# Bounds from the two-particle reduced Hamiltonian: 8 electrons in 6 orbitals of silanol with its Si–O–H3 angle at 85°

Silanol (H₄OSi, SMILES O[SiH3]), with its Si–O–H3 angle set to 85°. Bond lengths in Å: O–Si 1.63; O–H3 0.95. We keep 8 electrons in 6 localized RHF/6-31G* orbitals, and freeze the other 18. Filled in the mean field: 1 = σ(O–H3), 2 = σ(O–Si), 3 = sp(O), 4 = p(O). Empty: 5 = σ*(O–Si), 6 = σ*(O–H3). Only the repulsion integrals that round to at least 30 millihartree in size are kept, and the mean field of the others is included in h.

H = Σ h_pq E_pq + ½ Σ (pq|rs) (E_pq E_rs − δ_qr E_ps), where E_pq = a†_p↑ a_q↑ + a†_p↓ a_q↓. It is defined by these rounded integrals, in units of 5 millihartree, with h_pq = h_qp and (pq|rs) = (qp|rs) = (rs|pq). Any others are zero.
h11 = −1069, h22 = −1041, h33 = −1045, h44 = −996, h55 = −565, h66 = −762, h12 = −56, h13 = −69, h15 = −43, h16 = −187, h23 = −26, h25 = −169, h26 = 40, h35 = 7, h36 = −12, h56 = −16
(11|11) = 168, (11|22) = 118, (11|33) = 116, (11|44) = 126, (11|55) = 77, (11|66) = 143, (22|22) = 162, (22|33) = 123, (22|44) = 131, (22|55) = 94, (22|66) = 104, (33|33) = 172, (33|44) = 136, (33|55) = 74, (33|66) = 108, (44|44) = 145, (44|55) = 80, (44|66) = 110, (55|55) = 78, (55|66) = 70, (66|66) = 139
(12|12) = 9, (13|13) = 7, (14|14) = 11, (16|16) = 35, (23|23) = 9, (24|24) = 12, (25|25) = 17, (26|26) = 7, (34|34) = 17, (36|36) = 8
(11|13) = 7, (11|15) = 12, (11|16) = 15, (11|23) = −7, (11|25) = 20, (11|36) = 12, (22|12) = 12, (22|15) = 8, (22|16) = 28, (22|23) = 8, (22|25) = 27, (22|26) = −6, (22|36) = −6, (33|13) = 8, (33|16) = 31, (33|25) = 26, (33|26) = −14, (33|35) = −7, (44|13) = 7, (44|15) = 8, (44|16) = 30, (44|25) = 25, (44|26) = −6, (55|12) = 7, (55|16) = 11, (66|15) = 9, (66|25) = 17, (66|36) = 10
(14|24) = 6, (14|34) = 8, (14|46) = 6, (16|25) = 11, (16|26) = −7, (23|36) = −7, (24|34) = 7

Proved bounds are rounded outwards, and the gaps between them come from the printed numbers. Means, estimates and other approximate numbers below are rounded one at a time, so a list of them can miss its exact total in the last digit, and one that shows as zero may just be small. The bounds and gains that are used to compare choices come from unrounded coefficients, so a proof with rounded ones can differ from them. Choices that are combined are tuned again together, so their gains do not simply add.

The aim is to bound the lowest energy E of 8 electrons from below, with a proof that diagonalizes only a two-particle matrix.

## A trial state

H is small enough to diagonalize numerically, so we use the ground state and its energy to choose a short trial state, allowing up to nine configurations and 36 determinants in all. For an upper bound, mix these configurations, where |↑↓2202⟩ means a†_1↑ a†_2↓ a†_3↑ a†_3↓ a†_4↑ a†_4↓ a†_6↑ a†_6↓ acting on the vacuum, and so on:
φ1 = |222200⟩
φ2 = |022202⟩
φ3 = |↑↑22↓↓⟩ − |↑↓22↑↓⟩ − |↓↑22↓↑⟩ + |↓↓22↑↑⟩
φ4 = |202220⟩
φ5 = |↑↓2202⟩ − |↓↑2202⟩
φ6 = |202202⟩
φ7 = |220202⟩
The determinant |222200⟩ has the energy −2·1069 − 2·1041 − 2·1045 − 2·996 + 168 + 162 + 172 + 145 + 4·118 + 4·116 + 4·126 + 4·123 + 4·131 + 4·136 − 2·9 − 2·7 − 2·11 − 2·9 − 2·12 − 2·17 = −4785. By the Slater–Condon rules, the lower triangle of ⟨φi|H + 4785|φj⟩ is
φ1: 0
φ2: 35, 457
φ3: 44, 44, 1728
φ4: 17, 0, 44, 364
φ5: 14, −86, 32, 0, 846
φ6: 7, 9, 0, 0, −110, 465
φ7: 8, 7, 0, 0, 0, 9, 443
Take ψ = 50 φ1 − 4 φ2 − φ3 − 2 φ4 − φ5 − φ6 − φ7. Then ⟨ψ|H + 4785|ψ⟩ = −12620 and ⟨ψ|ψ⟩ = 2528, so E ≤ −4785 − 12620/2528 ≤ −4789.99.

## Putting every pair in the lowest pair state

Each of N particles belongs to N − 1 pairs, so H is the sum over all pairs of M/(N − 1), where M = h(1) + h(2) + (N − 1) v(1, 2) is Coleman's reduced Hamiltonian for two particles, and v is the repulsion. If M's lowest eigenvalue is m, then M − m is a sum of projectors on pair states, each of which contributes the square of an operator that removes a pair. There are N(N − 1)/2 pairs, so E ≥ N m/2.

Write s12 for the singlet pair state of orbitals 1 and 2, t12 for their triplets, and so on. The diagonal of M is 2 h_pp + (N − 1)(pp|pp) for s_pp, and h_pp + h_qq + (N − 1)((pp|qq) ± (pq|pq)) for s_pq and t_pq. All eigenvalues below include the off-diagonal elements too, and were bounded in exact arithmetic.

With N = 8 electrons, the diagonal is
s11 −962, s12 −1221, s13 −1253, s14 −1106, s15 −1095, s16 −585, s22 −948, s23 −1162, s24 −1036, s25 −829, s26 −1026, s33 −886, s34 −970, s35 −1092, s36 −995, s44 −977, s45 −1001, s46 −988, s55 −584, s56 −837, s66 −551
t12 −1347, t13 −1351, t14 −1260, t15 −1095, t16 −1075, t23 −1288, t24 −1204, t25 −1067, t26 −1124, t34 −1208, t35 −1092, t36 −1107, t45 −1001, t46 −988, t56 −837
Its lowest singlet and triplet eigenvalues are at least −1422.48 and −1450.38, so E ≥ −4·1450.38 = −5801.52.

The same can be done with the 4 holes. The completely filled state has the energy −3916. Holes repel each other as electrons do, and their one-particle matrix is minus the Fock matrix of that state, h′_pq = −h_pq − Σ_r (2 (pq|rr) − (pr|rq)):
h′11 = −197, h′22 = −207, h′33 = −200, h′44 = −275, h′55 = −286, h′66 = −397, h′12 = 29, h′13 = 48, h′15 = −19, h′16 = −22, h′23 = 39, h′25 = −34, h′26 = −1, h′36 = −10, h′56 = 16

With N = 4 holes, the diagonal is
s11 110, s12 −23, s13 −28, s14 −61, s15 −252, s16 −60, s22 72, s23 −11, s24 −53, s25 −160, s26 −271, s33 116, s34 −16, s35 −264, s36 −249, s44 −115, s45 −321, s46 −342, s55 −338, s56 −473, s66 −377
t12 −77, t13 −70, t14 −127, t15 −252, t16 −270, t23 −65, t24 −125, t25 −262, t26 −313, t34 −118, t35 −264, t36 −297, t45 −321, t46 −342, t56 −473
Its lowest singlet and triplet eigenvalues are at least −490.09 and −477.78, so E ≥ −3916 − 2·490.09 = −4896.18.

Holes do better, so go on with holes. The bound is still about 106.2 below the upper bound.

## Limits on how the pairs can be distributed

From now on let s12 and t12 also stand for the mean numbers of hole pairs in those states, and n1 for the mean number of holes in orbital 1. Counting pairs gives 3 n1 = 2 s11 + Σ_q (s1q + t1q), over q ≠ 1. The bound lets all 6 pairs sit in one state, which fermions can't do. None of these quantities can be negative:
- 3 − Σ s, summed over all singlet states, which is half the excess of the total spin squared over its least value.
- 1 − n_p + s_pp, 2 − n_p − n_q + 2 s_pq and 6 − 3 n_p − 3 n_q + 2 t_pq, from squaring the operators that add a pair of holes (the D condition).
- n_p − 2 s_pp, n_p + s_pq − t_pq and 3 n_p − 3 s_pq − t_pq, from squaring the operators that flip a spin in p, or move a particle from p to q without or with a spin matrix (the G condition).
Subtracting any positive multiples of them from H only lowers it, and changes only the diagonal of M and a constant. Subtracting x s_pq or x t_pq lowers that element by 3x, and subtracting x n_p lowers each element by x for each of its particles in p.

Optimizing all 103 quantities together shows that they could raise the bound to about −4844.71 (computed, not proved), and we look for a short proof that comes close to that. We add a few quantities at a time, and stop when the rest would close little of the gap to the upper bound.

## Round 1

The bound so far would be reached by about these numbers of pairs, after sharing out any under 0.1 among the rest:
s55 = 0.17, s56 = 5.26, s66 = 0.57
They imply n ≈ (0.00, 0.00, 0.00, 0.00, 1.87, 2.13), against (0.02, 0.01, 0.00, 0.00, 2.00, 1.98) in ψ. That puts more than two holes in orbital 6. By itself a quantity can help only if it is negative for these numbers, and it can be used most heavily if it is nearly zero in ψ. Each table has a selection of the quantities not yet subtracted. Of those that are clearly negative, it has up to seven that are most negative compared with their effect on M, and any with Σ s. Of those that are clearly positive, it has the one that is smallest in ψ. The last column is what each quantity would add alone, with the best multiples (computed, not proved).

| quantity | for these numbers | in ψ | gain |
| --- | --- | --- | --- |
| 3 − Σ s | −3.00 | 0.00 | 12.3 |
| 1 − n5 + s55 | −0.70 | 0.00 | 18.3 |
| 1 − n6 + s66 | −0.56 | 0.01 | 6.0 |
| 6 − 3 n1 − 3 n6 + 2 t16 | −0.40 | 0.01 | 1.8 |
| 6 − 3 n2 − 3 n5 + 2 t25 | 0.40 | 0.00 | 0.0 |
| 6 − 3 n5 − 3 n6 + 2 t56 | −6.00 | 0.00 | 12.1 |
| 3 n5 − 3 s56 − t56 | −10.18 | 0.05 | 24.5 |
| 3 n6 − 3 s56 − t56 | −9.38 | 0.01 | 24.5 |

Optimizing these together, and leaving out those that add little, leads us to subtract
13.9(3 − Σ s) + 70.1(1 − n5 + s55)

This leaves the constant 111.8 to pay, and the diagonal of M becomes
s11 151.7, s12 18.7, s13 13.7, s14 −19.3, s15 −140.2, s16 −18.3, s22 113.7, s23 30.7, s24 −11.3, s25 −48.2, s26 −229.3, s33 157.7, s34 25.7, s35 −152.2, s36 −207.3, s44 −73.3, s45 −209.2, s46 −300.3, s55 −366.4, s56 −361.2, s66 −335.3
t12 −77, t13 −70, t14 −127, t15 −181.9, t16 −270, t23 −65, t24 −125, t25 −191.9, t26 −313, t34 −118, t35 −193.9, t36 −297, t45 −250.9, t46 −342, t56 −402.9
Its lowest singlet and triplet eigenvalues are at least −409.07 and −409.04, so E ≥ −3916 − 2·409.07 − 111.8 = −4845.94.

## Where the slack is

As we saw, all the quantities together give about −4844.71. They only change the diagonal of M. The full D, Q and G conditions, whose squares also mix different orbitals, would give about −4790.43 with the same limit on the spin (both computed, not proved).

The lower bound is at most 55.95 below the upper bound. Evaluating each nonnegative part in ψ shows where that slack lies.

| part | slack |
| --- | --- |
| 13.9(3 − Σ s) | 0.00 |
| 70.1(1 − n5 + s55) | 0.11 |
| the pairs above the lowest eigenvalue of M | 55.84 |

## Result

So −4845.94 ≤ E ≤ −4789.99 is proved for this Hamiltonian. The window is 55.95 wide (about 280 millihartree). Diagonalizing in floating point gives E ≈ −4790.33, which isn't part of the proof.

# The same method for 8 electrons in 6 orbitals of silanol with its Si–O–H3 angle at 105°

Silanol (H₄OSi, SMILES O[SiH3]), with its Si–O–H3 angle set to 105°. Bond lengths in Å: O–Si 1.62; O–H3 0.95. We keep 8 electrons in 6 localized RHF/6-31G* orbitals, and freeze the other 18. Filled in the mean field: 1 = σ(O–H3), 2 = σ(O–Si), 3 = sp(O), 4 = p(O). Empty: 5 = σ*(O–Si), 6 = σ*(O–H3). Only the repulsion integrals that round to at least 30 millihartree in size are kept, and the mean field of the others is included in h.

H = Σ h_pq E_pq + ½ Σ (pq|rs) (E_pq E_rs − δ_qr E_ps), where E_pq = a†_p↑ a_q↑ + a†_p↓ a_q↓. It is defined by these rounded integrals, in units of 5 millihartree, with h_pq = h_qp and (pq|rs) = (qp|rs) = (rs|pq). Any others are zero.
h11 = −1059, h22 = −1057, h33 = −1035, h44 = −994, h55 = −565, h66 = −756, h12 = −54, h13 = −51, h15 = −6, h16 = −192, h23 = −35, h25 = −181, h26 = 22, h36 = −5, h56 = −5
(11|11) = 169, (11|22) = 115, (11|33) = 118, (11|44) = 126, (11|55) = 73, (11|66) = 143, (22|22) = 167, (22|33) = 122, (22|44) = 132, (22|55) = 97, (22|66) = 101, (33|33) = 171, (33|44) = 135, (33|55) = 76, (33|66) = 107, (44|44) = 145, (44|55) = 81, (44|66) = 109, (55|55) = 78, (55|66) = 67, (66|66) = 138
(12|12) = 7, (13|13) = 8, (14|14) = 11, (16|16) = 36, (23|23) = 8, (24|24) = 14, (25|25) = 19, (26|26) = 6, (34|34) = 15, (36|36) = 7
(11|13) = 6, (11|15) = 6, (11|16) = 17, (11|23) = −6, (11|25) = 23, (11|36) = 10, (22|12) = 9, (22|16) = 29, (22|23) = 6, (22|25) = 29, (22|36) = −8, (33|13) = 9, (33|16) = 33, (33|23) = 8, (33|25) = 27, (33|26) = −11, (33|56) = −6, (44|16) = 31, (44|25) = 27, (55|16) = 13, (55|25) = 7, (66|25) = 19, (66|36) = 8
(13|36) = 6, (14|24) = 6, (14|34) = 7, (14|46) = 6, (16|25) = 12, (24|34) = 8

The aim is to bound the lowest energy E of 8 electrons from below, with a proof that diagonalizes only a two-particle matrix.

## A trial state

H is small enough to diagonalize numerically, so we use the ground state and its energy to choose a short trial state, allowing up to nine configurations and 36 determinants in all. For an upper bound, mix these configurations, where |2↑22↓0⟩ means a†_1↑ a†_1↓ a†_2↑ a†_3↑ a†_3↓ a†_4↑ a†_4↓ a†_5↓ acting on the vacuum, and so on:
φ1 = |222200⟩
φ2 = |022202⟩
φ3 = |↑↑22↓↓⟩ − |↑↓22↑↓⟩ − |↓↑22↓↑⟩ + |↓↓22↑↑⟩
φ4 = |202220⟩
φ5 = |2↑22↓0⟩ − |2↓22↑0⟩
φ6 = |220202⟩
φ7 = |↑2↓202⟩ − |↓2↑202⟩
The determinant |222200⟩ has the energy −2·1059 − 2·1057 − 2·1035 − 2·994 + 169 + 167 + 171 + 145 + 4·115 + 4·118 + 4·126 + 4·122 + 4·132 + 4·135 − 2·7 − 2·8 − 2·11 − 2·8 − 2·14 − 2·15 = −4772. By the Slater–Condon rules, the lower triangle of ⟨φi|H + 4772|φj⟩ is
φ1: 0
φ2: 36, 433
φ3: 48, 48, 1766
φ4: 19, 0, 48, 397
φ5: 4, 0, −68, −40, 384
φ6: 7, 8, 0, 0, 0, 415
φ7: 0, −98, 0, 0, 0, −104, 760
Take ψ = 50 φ1 − 4 φ2 − φ3 − 2 φ4 − φ5 − φ6 − φ7. Then ⟨ψ|H + 4772|ψ⟩ = −12907 and ⟨ψ|ψ⟩ = 2529, so E ≤ −4772 − 12907/2529 ≤ −4777.10.

## Putting every pair in the lowest pair state

All eigenvalues below include the off-diagonal elements too, and were bounded in exact arithmetic.

With N = 8 electrons, the diagonal is
s11 −935, s12 −1262, s13 −1212, s14 −1094, s15 −1113, s16 −562, s22 −945, s23 −1182, s24 −1029, s25 −810, s26 −1064, s33 −873, s34 −979, s35 −1068, s36 −993, s44 −973, s45 −992, s46 −987, s55 −584, s56 −852, s66 −546
t12 −1360, t13 −1324, t14 −1248, t15 −1113, t16 −1066, t23 −1294, t24 −1225, t25 −1076, t26 −1148, t34 −1189, t35 −1068, t36 −1091, t45 −992, t46 −987, t56 −852
Its lowest singlet and triplet eigenvalues are at least −1407.25 and −1437.86, so E ≥ −4·1437.86 = −5751.44.

The same can be done with the 4 holes. The completely filled state has the energy −3918. Holes repel each other as electrons do, and their one-particle matrix is minus the Fock matrix of that state, h′_pq = −h_pq − Σ_r (2 (pq|rr) − (pr|rq)):
h′11 = −198, h′22 = −190, h′33 = −214, h′44 = −277, h′55 = −282, h′66 = −387, h′12 = 51, h′13 = 43, h′16 = −25, h′23 = 41, h′25 = −47, h′36 = −7, h′56 = 17

With N = 4 holes, the diagonal is
s11 111, s12 −22, s13 −34, s14 −64, s15 −261, s16 −48, s22 121, s23 −14, s24 −29, s25 −124, s26 −256, s33 85, s34 −41, s35 −268, s36 −259, s44 −119, s45 −316, s46 −337, s55 −330, s56 −468, s66 −360
t12 −64, t13 −82, t14 −130, t15 −261, t16 −264, t23 −62, t24 −113, t25 −238, t26 −292, t34 −131, t35 −268, t36 −301, t45 −316, t46 −337, t56 −468
Its lowest singlet and triplet eigenvalues are at least −483.6 and −472.39, so E ≥ −3918 − 2·483.6 = −4885.2.

Holes do better, so go on with holes. The bound is still about 108.1 below the upper bound.

## Limits on how the pairs can be distributed

From now on let s12 and t12 also stand for the mean numbers of hole pairs in those states, and n1 for the mean number of holes in orbital 1. Counting pairs gives 3 n1 = 2 s11 + Σ_q (s1q + t1q), over q ≠ 1. None of these quantities can be negative:
- 3 − Σ s, summed over all singlet states, which is half the excess of the total spin squared over its least value.
- 1 − n_p + s_pp, 2 − n_p − n_q + 2 s_pq and 6 − 3 n_p − 3 n_q + 2 t_pq, from squaring the operators that add a pair of holes (the D condition).
- n_p − 2 s_pp, n_p + s_pq − t_pq and 3 n_p − 3 s_pq − t_pq, from squaring the operators that flip a spin in p, or move a particle from p to q without or with a spin matrix (the G condition).
Subtracting x s_pq or x t_pq lowers that element by 3x, and subtracting x n_p lowers each element by x for each of its particles in p.

Optimizing all 103 quantities together shows that they could raise the bound to about −4828.16 (computed, not proved), and we look for a short proof that comes close to that.

## Round 1

The bound so far would be reached by about these numbers of pairs, after sharing out any under 0.1 among the rest:
s55 = 0.17, s56 = 5.41, s66 = 0.42
They imply n ≈ (0.00, 0.00, 0.00, 0.00, 1.92, 2.08), against (0.02, 0.01, 0.00, 0.00, 1.99, 1.98) in ψ. That puts more than two holes in orbital 6. The last column is what each quantity would add alone, with the best multiples (computed, not proved).

| quantity | for these numbers | in ψ | gain |
| --- | --- | --- | --- |
| 3 − Σ s | −3.00 | 0.00 | 11.2 |
| 1 − n5 + s55 | −0.75 | 0.00 | 23.3 |
| 1 − n6 + s66 | −0.66 | 0.01 | 10.3 |
| 6 − 3 n1 − 3 n6 + 2 t16 | −0.25 | 0.00 | 0.9 |
| 6 − 3 n2 − 3 n5 + 2 t25 | 0.25 | 0.00 | 0.0 |
| 6 − 3 n5 − 3 n6 + 2 t56 | −6.00 | 0.00 | 11.0 |
| 3 n5 − 3 s56 − t56 | −10.48 | 0.05 | 22.3 |
| 3 n6 − 3 s56 − t56 | −9.98 | 0.01 | 22.4 |

Optimizing these together, and leaving out those that add little, leads us to subtract
13.3(3 − Σ s) + 72.7(1 − n5 + s55)

This leaves the constant 112.6 to pay, and the diagonal of M becomes
s11 150.9, s12 17.9, s13 5.9, s14 −24.1, s15 −148.4, s16 −8.1, s22 160.9, s23 25.9, s24 10.9, s25 −11.4, s26 −216.1, s33 124.9, s34 −1.1, s35 −155.4, s36 −219.1, s44 −79.1, s45 −203.4, s46 −297.1, s55 −362.8, s56 −355.4, s66 −320.1
t12 −64, t13 −82, t14 −130, t15 −188.3, t16 −264, t23 −62, t24 −113, t25 −165.3, t26 −292, t34 −131, t35 −195.3, t36 −301, t45 −243.3, t46 −337, t56 −395.3
Its lowest singlet and triplet eigenvalues are at least −400.35 and −400.32, so E ≥ −3918 − 2·400.35 − 112.6 = −4831.3.

## Where the slack is

As we saw, all the quantities together give about −4828.16. They only change the diagonal of M. The full D, Q and G conditions, whose squares also mix different orbitals, would give about −4777.65 with the same limit on the spin (both computed, not proved).

The lower bound is at most 54.20 below the upper bound.

| part | slack |
| --- | --- |
| 13.3(3 − Σ s) | 0.00 |
| 72.7(1 − n5 + s55) | 0.11 |
| the pairs above the lowest eigenvalue of M | 54.08 |
| rounding of the total and of the rows above | 0.01 |

## Result

So −4831.30 ≤ E ≤ −4777.10 is proved for this Hamiltonian. The window is 54.20 wide (about 271 millihartree). Diagonalizing in floating point gives E ≈ −4777.52, which isn't part of the proof.

# The same method for 8 electrons in 6 orbitals of silanol with its Si–O–H3 angle at 125°

Silanol (H₄OSi, SMILES O[SiH3]), with its Si–O–H3 angle set to 125°. Bond lengths in Å: O–Si 1.62; O–H3 0.95. We keep 8 electrons in 6 localized RHF/6-31G* orbitals, and freeze the other 18. Filled in the mean field: 1 = σ(O–H3), 2 = σ(O–Si), 3 = sp(O), 4 = p(O). Empty: 5 = σ*(O–Si), 6 = σ*(O–H3). Only the repulsion integrals that round to at least 30 millihartree in size are kept, and the mean field of the others is included in h.

H = Σ h_pq E_pq + ½ Σ (pq|rs) (E_pq E_rs − δ_qr E_ps), where E_pq = a†_p↑ a_q↑ + a†_p↓ a_q↓. It is defined by these rounded integrals, in units of 5 millihartree, with h_pq = h_qp and (pq|rs) = (qp|rs) = (rs|pq). Any others are zero.
h11 = −1054, h22 = −1072, h33 = −1023, h44 = −993, h55 = −562, h66 = −751, h12 = −63, h13 = −26, h16 = −198, h23 = −33, h25 = −184, h26 = 10, h36 = −4, h56 = −5
(11|11) = 169, (11|22) = 113, (11|33) = 121, (11|44) = 126, (11|55) = 71, (11|66) = 143, (22|22) = 170, (22|33) = 123, (22|44) = 133, (22|55) = 98, (22|66) = 99, (33|33) = 167, (33|44) = 134, (33|55) = 77, (33|66) = 107, (44|44) = 145, (44|55) = 81, (44|66) = 108, (55|55) = 79, (55|66) = 64, (66|66) = 139
(12|12) = 6, (13|13) = 9, (14|14) = 11, (16|16) = 36, (23|23) = 10, (24|24) = 16, (25|25) = 19, (26|26) = 6, (34|34) = 13, (36|36) = 6
(11|12) = 8, (11|16) = 19, (11|23) = −6, (11|25) = 23, (11|26) = 6, (11|36) = 8, (22|13) = −6, (22|16) = 30, (22|25) = 30, (22|26) = −6, (22|36) = −9, (33|13) = 9, (33|16) = 33, (33|23) = 11, (33|25) = 27, (33|26) = −8, (33|56) = −7, (44|12) = 6, (44|16) = 32, (44|25) = 27, (55|16) = 14, (55|25) = 7, (66|25) = 20, (66|36) = 7
(13|36) = 6, (14|24) = 7, (14|34) = 6, (14|46) = 6, (16|25) = 11, (23|26) = −6, (24|34) = 7

The aim is to bound the lowest energy E of 8 electrons from below, with a proof that diagonalizes only a two-particle matrix.

## A trial state

H is small enough to diagonalize numerically, so we use the ground state and its energy to choose a short trial state, allowing up to nine configurations and 36 determinants in all. For an upper bound, mix these configurations, where |↑↓2202⟩ means a†_1↑ a†_2↓ a†_3↑ a†_3↓ a†_4↑ a†_4↓ a†_6↑ a†_6↓ acting on the vacuum, and so on:
φ1 = |222200⟩
φ2 = |022202⟩
φ3 = |↑↑22↓↓⟩ − |↑↓22↑↓⟩ − |↓↑22↓↑⟩ + |↓↓22↑↑⟩
φ4 = |202220⟩
φ5 = |↑↓2202⟩ − |↓↑2202⟩
The determinant |222200⟩ has the energy −2·1054 − 2·1072 − 2·1023 − 2·993 + 169 + 170 + 167 + 145 + 4·113 + 4·121 + 4·126 + 4·123 + 4·133 + 4·134 − 2·6 − 2·9 − 2·11 − 2·10 − 2·16 − 2·13 = −4763. By the Slater–Condon rules, the lower triangle of ⟨φi|H + 4763|φj⟩ is
φ1: 0
φ2: 36, 420
φ3: 44, 44, 1804
φ4: 19, 0, 44, 433
φ5: 0, −116, 38, 0, 866
Take ψ = 100 φ1 − 9 φ2 − 2 φ3 − 4 φ4 − φ5. Then ⟨ψ|H + 4763|ψ⟩ = −48218 and ⟨ψ|ψ⟩ = 10115, so E ≤ −4763 − 48218/10115 ≤ −4767.76.

## Putting every pair in the lowest pair state

All eigenvalues below include the off-diagonal elements too, and were bounded in exact arithmetic.

With N = 8 electrons, the diagonal is
s11 −925, s12 −1293, s13 −1167, s14 −1088, s15 −1119, s16 −552, s22 −954, s23 −1164, s24 −1022, s25 −815, s26 −1088, s33 −877, s34 −987, s35 −1046, s36 −983, s44 −971, s45 −988, s46 −988, s55 −571, s56 −865, s66 −529
t12 −1377, t13 −1293, t14 −1242, t15 −1119, t16 −1056, t23 −1304, t24 −1246, t25 −1081, t26 −1172, t34 −1169, t35 −1046, t36 −1067, t45 −988, t46 −988, t56 −865
Its lowest singlet and triplet eigenvalues are at least −1445.8 and −1448.82, so E ≥ −4·1448.82 = −5795.28.

The same can be done with the 4 holes. The completely filled state has the energy −3913. Holes repel each other as electrons do, and their one-particle matrix is minus the Fock matrix of that state, h′_pq = −h_pq − Σ_r (2 (pq|rr) − (pr|rq)):
h′11 = −201, h′22 = −173, h′33 = −230, h′44 = −276, h′55 = −280, h′66 = −382, h′12 = 50, h′13 = 35, h′16 = −27, h′23 = 41, h′25 = −47, h′36 = −7, h′56 = 19

With N = 4 holes, the diagonal is
s11 105, s12 −17, s13 −41, s14 −66, s15 −268, s16 −46, s22 164, s23 −4, s24 −2, s25 −102, s26 −240, s33 41, s34 −65, s35 −279, s36 −273, s44 −117, s45 −313, s46 −334, s55 −323, s56 −470, s66 −347
t12 −53, t13 −95, t14 −132, t15 −268, t16 −262, t23 −64, t24 −98, t25 −216, t26 −276, t34 −143, t35 −279, t36 −309, t45 −313, t46 −334, t56 −470
Its lowest singlet and triplet eigenvalues are at least −486.06 and −474.12, so E ≥ −3913 − 2·486.06 = −4885.12.

Holes do better, so go on with holes. The bound is still about 117.4 below the upper bound.

## Limits on how the pairs can be distributed

From now on let s12 and t12 also stand for the mean numbers of hole pairs in those states, and n1 for the mean number of holes in orbital 1. Counting pairs gives 3 n1 = 2 s11 + Σ_q (s1q + t1q), over q ≠ 1. None of these quantities can be negative:
- 3 − Σ s, summed over all singlet states, which is half the excess of the total spin squared over its least value.
- 1 − n_p + s_pp, 2 − n_p − n_q + 2 s_pq and 6 − 3 n_p − 3 n_q + 2 t_pq, from squaring the operators that add a pair of holes (the D condition).
- n_p − 2 s_pp, n_p + s_pq − t_pq and 3 n_p − 3 s_pq − t_pq, from squaring the operators that flip a spin in p, or move a particle from p to q without or with a spin matrix (the G condition).
Subtracting x s_pq or x t_pq lowers that element by 3x, and subtracting x n_p lowers each element by x for each of its particles in p.

Optimizing all 103 quantities together shows that they could raise the bound to about −4821.30 (computed, not proved), and we look for a short proof that comes close to that.

## Round 1

The bound so far would be reached by about these numbers of pairs, after sharing out any under 0.1 among the rest:
s55 = 0.18, s56 = 5.45, s66 = 0.37
They imply n ≈ (0.00, 0.00, 0.00, 0.00, 1.94, 2.06), against (0.02, 0.00, 0.00, 0.00, 2.00, 1.98) in ψ. That puts more than two holes in orbital 6. The last column is what each quantity would add alone, with the best multiples (computed, not proved).

| quantity | for these numbers | in ψ | gain |
| --- | --- | --- | --- |
| 3 − Σ s | −3.00 | 0.00 | 11.9 |
| 1 − n5 + s55 | −0.76 | 0.00 | 26.4 |
| 1 − n6 + s66 | −0.69 | 0.01 | 13.8 |
| 6 − 3 n1 − 3 n6 + 2 t16 | −0.19 | 0.00 | 0.7 |
| 6 − 3 n2 − 3 n5 + 2 t25 | 0.19 | 0.00 | 0.0 |
| 6 − 3 n5 − 3 n6 + 2 t56 | −6.00 | 0.00 | 11.8 |
| 3 n5 − 3 s56 − t56 | −10.54 | 0.05 | 23.8 |
| 3 n6 − 3 s56 − t56 | −10.16 | 0.01 | 23.9 |

Optimizing these together, and leaving out those that add little, leads us to subtract
18.1(3 − Σ s) + 71.4(1 − n5 + s55) + 23.1(1 − n6 + s66)

This leaves the constant 148.8 to pay, and the diagonal of M becomes
s11 159.3, s12 37.3, s13 13.3, s14 −11.7, s15 −142.3, s16 31.4, s22 218.3, s23 50.3, s24 52.3, s25 23.7, s26 −162.6, s33 95.3, s34 −10.7, s35 −153.3, s36 −195.6, s44 −62.7, s45 −187.3, s46 −256.6, s55 −340.1, s56 −321.2, s66 −315.8
t12 −53, t13 −95, t14 −132, t15 −196.6, t16 −238.9, t23 −64, t24 −98, t25 −144.6, t26 −252.9, t34 −143, t35 −207.6, t36 −285.9, t45 −241.6, t46 −310.9, t56 −375.5
Its lowest singlet and triplet eigenvalues are at least −380.5 and −380.49, so E ≥ −3913 − 2·380.5 − 148.8 = −4822.8.

## Where the slack is

As we saw, all the quantities together give about −4821.30. They only change the diagonal of M. The full D, Q and G conditions, whose squares also mix different orbitals, would give about −4768.23 with the same limit on the spin (both computed, not proved).

The lower bound is at most 55.04 below the upper bound.

| part | slack |
| --- | --- |
| 18.1(3 − Σ s) | 0.00 |
| 71.4(1 − n5 + s55) | 0.11 |
| 23.1(1 − n6 + s66) | 0.19 |
| the pairs above the lowest eigenvalue of M | 54.73 |
| rounding of the total and of the rows above | 0.01 |

## Result

So −4822.80 ≤ E ≤ −4767.76 is proved for this Hamiltonian. The window is 55.04 wide (about 275 millihartree). Diagonalizing in floating point gives E ≈ −4768.12, which isn't part of the proof.